A particle in a convex triangle

The vertices are A(0, 0), B(4, 1) and C(3, 3). Bound the lowest eigenvalue λ of the continuum −∇² with hard walls.

Bounds are rounded outwards (lower ones down, upper ones up), and mean energies are rounded up. Gaps come from the printed bounds.

Each side has a linear function d that vanishes on it, and a point's distance from it is d/|∇d|.

side | function | length | value at (5/2, 3/2) | length/distance
AB | d₁ = 4y − x | √17 | 7/2 | 34/7
BC | d₂ = 9 − 2x − y | √5 | 5/2 | 2
CA | d₃ = x − y | 3√2 | 1 | 6

The area is S = 4.5, the perimeter P = 10.602, and the last column adds up to Q = 12.857. As d₁ + d₂ + 3d₃ = 9, the inradius is R ≤ 9/(√17 + √5 + 3√2) ≤ 0.8490. With j = 2.4048255… the first zero of J₀, the classical inequalities for convex regions give:

name | inequality | bound
Hersch | λ ≥ (π/2R)² | 3.423
Makai | λ ≥ (πP/4S)² | 3.423
Faber–Krahn | λ ≥ πj²/S | 4.037
Pólya–Szegő | λ ≤ j²Q/2S | 8.262
Pólya | λ ≤ (πP/2S)² | 13.70

Next, |∇ψ|² = (1/10)(∂xψ + 3∂yψ)² + (1/10)(3∂xψ − ∂yψ)². The longest chords in these directions are (9/11)×(1, 3) (between C and (24/11, 6/11)) and (3/4)×(3, −1) (between B and (7/4, 7/4)). On a chord t×v, the squared derivative along v costs at least π²/t², so λ ≥ π²(121/810 + 8/45) ≥ 3.228.

Barta's bound is the infimum of −∇²φ/φ for a positive φ. With φ = d₁ d₂ d₃ that ratio is

4/(d₁d₂) + 10/(d₁d₃) + 2/(d₂d₃).

Exact Bernstein coefficients on 16 triangles show it to be at least 3.84. At (2.8, 1.6), where d = (3.6, 1.8, 1.2), it is 3.858. This bound is below Faber–Krahn's.

Crouzeix–Raviart elements prove λ₂ ≥ 10.7, so Temple's bound is mean − variance/(10.7 − mean). The trial states are d₁d₂d₃ times a polynomial. The mean energy and variance below belong to the polynomial that is best for Temple, and Rayleigh's upper bound has its own.

degree | terms | mean | variance | Temple | Rayleigh | gap/Rayleigh | time
0 | 1 | 6.914 | 33.9 | no bound | 6.914 | – | 6 ms
1 | 3 | 5.997 | 9.264 | 4.027 | 5.985 | 33% | 6 ms
2 | 6 | 6.051 | 2.997 | 5.406 | 5.868 | 7.9% | 7 ms
4 | 15 | 5.775 | 0.11 | 5.752 | 5.770 | 0.31% | 10 ms
6 | 28 | 5.767942 | 0.00322 | 5.76728 | 5.76791 | 0.011% | 20 ms
8 | 45 | 5.76789 | 0.00061 | 5.76776 | 5.76789 | 0.0023% | 30 ms

Lehmann–Goerisch with 341 quintic finite-element functions gives 5.767883 ≤ λ ≤ 5.767884.